The best order of 9 unequal parallel dipoles on a ring

9 classical particles move on a circle of radius 1: 4 of kind A (moment q = 2), 3 of kind B (moment q = 3) and 2 of kind C (moment q = 6). A pair at chord distance r adds qq′/r³. Find the order in the ground state, and enclose its energy E₀.

Bounds, including the cost of other orders, are rounded outwards (lower ones down, upper ones up), and the closest rival's energy down and its slack up. Percentages come from the printed bounds.

Clusters first. Each pair is best off diametrically opposite, which gives AA 6 × 0.5, AB 12 × 0.75, AC 8 × 1.5, BB 3 × 1.125, BC 6 × 2.25, CC 1 × 4.5. So E₀ ≥ 45.375. The sum of a triple's three such pair energies has the minimum (certified as below) AAA 2.309 (×4), AAB 3.057 (×18), AAC 5.142 (×12), ABB 4.009 (×12), ABC 6.659 (×24), ACC 10.881 (×4), BBB 5.196 (×1), BBC 8.485 (×6), BCC 13.529 (×3). Each pair lies in 7 triples, and dividing the total by 7 gives E₀ ≥ 67.72. The 126 clusters of 4, divided by 21, give 95.21. The 126 clusters of 5, divided by 35, give 128.48.

In a fixed cyclic order a pair's angle θ stays between 0 and 2π, and with r = 2 sin(θ/2) its energy has a second derivative of at least (3/32)qq′. Under shifts δ with Σqδ = 0, the pairs' Taylor terms ½ × (3/32)qq′(δ − δ′)² add up to (87/64)Σqδ², as Σq = 29. So trial angles with net torques G (per radian) bound their whole order by E ≥ E_trial − Σ (16/87)G²/q. Take ABACABBAC at 0, 36.67, 73.34, 116.67, 159.99, 196.68, 236.66, 273.35, 316.68 degrees. For each later particle, a row gives the distance, the pair energy and the torque on that particle, each calculated from the angles.
A₁ | 0.629, 24.09348, 109.0544 | 1.194, 2.34747, 4.7292 | 1.702, 2.43277, 2.2507 | 1.97, 0.52352, 0.1385 | 1.979, 0.77431, −0.1703 | 1.76, 1.0997, −0.8893 | 1.372, 1.54789, −2.4617 | 0.738, 29.83089, −112.6715
B₂ | 0.629, 24.09348, 109.0544 | 1.286, 8.47188, 15.1446 | 1.76, 1.10001, 0.8899 | 1.97, 1.17782, 0.3114 | 1.97, 1.17782, −0.3114 | 1.76, 1.10001, −0.8899 | 1.285, 8.47453, −15.152
A₃ | 0.738, 29.81123, 112.5686 | 1.372, 1.54789, 2.4617 | 1.76, 1.0997, 0.8893 | 1.979, 0.77431, 0.1703 | 1.97, 0.52352, −0.1385 | 1.702, 2.43316, −2.2515
C₄ | 0.738, 29.83089, 112.6715 | 1.286, 8.46924, 15.1372 | 1.732, 3.46463, 3.0011 | 1.959, 1.59683, 0.4943 | 1.97, 4.71171, −1.2468
A₅ | 0.629, 24.05545, 108.8187 | 1.241, 3.14299, 5.9621 | 1.671, 0.85694, 0.845 | 1.959, 1.59674, 0.494
B₆ | 0.684, 28.15934, 116.1138 | 1.241, 3.14299, 5.9621 | 1.732, 3.4641, 3
B₇ | 0.629, 24.05545, 108.8187 | 1.286, 8.4666, 15.1298
A₈ | 0.738, 29.81123, 112.5686
particle | G | slack
A₁ | 0.02 | 3.7×10⁻⁵
B₂ | 0.0074 | 3.4×10⁻⁶
A₃ | 0.0837 | 0.00064
C₄ | −0.0934 | 0.00027
A₅ | 0.0418 | 0.00016
B₆ | −0.0896 | 0.00049
B₇ | 0.0981 | 0.00059
A₈ | 0.0614 | 0.00035
C₉ | −0.1294 | 0.00051
The rows' pair energies sum to 62.65003 + 45.59555 + 36.18981 + 48.0733 + 29.65212 + 34.76643 + 32.52205 + 29.81123. The minimum for ABACABBAC is therefore in [319.2574, 319.2606].

trial for ABACABBAC | lower | upper | gap/E₀
equal spacing | −1909 | 329 | 701%
equilibrium rounded to 5° | −1450 | 325 | 556%
equilibrium rounded to 1° | 246 | 320 | 23%
equilibrium rounded to 0.1° | 318.83 | 319.27 | 0.14%
Measured from the final upper bound, the cluster bounds leave 86%, 79%, 70% and 60%.

The closest rival, AACABBBAC, taken at 0, 33.5, 76.76, 120.07, 156.75, 196.75, 236.75, 273.43, 316.74, has the torques −0.063, 0.063, −0.054, 0.037, 0.022, 0, −0.022, −0.037, 0.054, so it can't go below its energy less its slack, 319.505 − 0.002 = 319.503. Certifying all 76 orders (up to rotation and reflection) at their equilibria, in interval arithmetic, took 0.2 s. The table has the lowest 14 and the highest two.
rank | order | spacings, each to the nearest degree | E, at least
1 | ABACABBAC | 37, 37, 43, 43, 37, 40, 37, 43, 43 | 319.2604
2 | AACABBBAC | 34, 43, 43, 37, 40, 40, 37, 43, 43 | 319.505
3 | ABABBACAC | 37, 36, 36, 40, 37, 43, 44, 44, 43 | 319.921
4 | ABABCABAC | 37, 36, 37, 47, 43, 37, 37, 43, 43 | 320.144
5 | AABBBACAC | 33, 36, 40, 40, 37, 43, 44, 44, 43 | 320.175
6 | ABABACABC | 37, 36, 36, 37, 43, 43, 37, 47, 43 | 320.31
7 | AACABBABC | 33, 43, 43, 37, 40, 36, 37, 47, 43 | 320.38
8 | AABCABBAC | 33, 36, 47, 43, 37, 40, 37, 43, 43 | 320.40
9 | AACABABBC | 33, 43, 43, 37, 36, 36, 40, 47, 43 | 320.51
10 | AABBCABAC | 33, 36, 40, 47, 43, 37, 37, 43, 43 | 320.53
11 | AABBACABC | 33, 36, 40, 37, 43, 43, 37, 47, 43 | 320.56
12 | AABACABBC | 33, 36, 37, 43, 43, 37, 40, 47, 43 | 320.56
13 | AABBACBAC | 33, 36, 40, 37, 43, 47, 37, 43, 43 | 320.57
14 | AABACBBAC | 33, 36, 37, 43, 47, 40, 37, 43, 43 | 320.57
75 | AAABABCCB | 33, 33, 36, 36, 36, 47, 56, 47, 36 | 326.71
76 | AAAABBCCB | 33, 33, 33, 36, 40, 47, 56, 47, 36 | 327.41
The first equilibrium's energy is at most 319.2605. So 319.2604 ≤ E₀ ≤ 319.2605, and the ground state is ABACABBAC. Any inequivalent order costs at least 0.24 more, about 0.075% of E₀.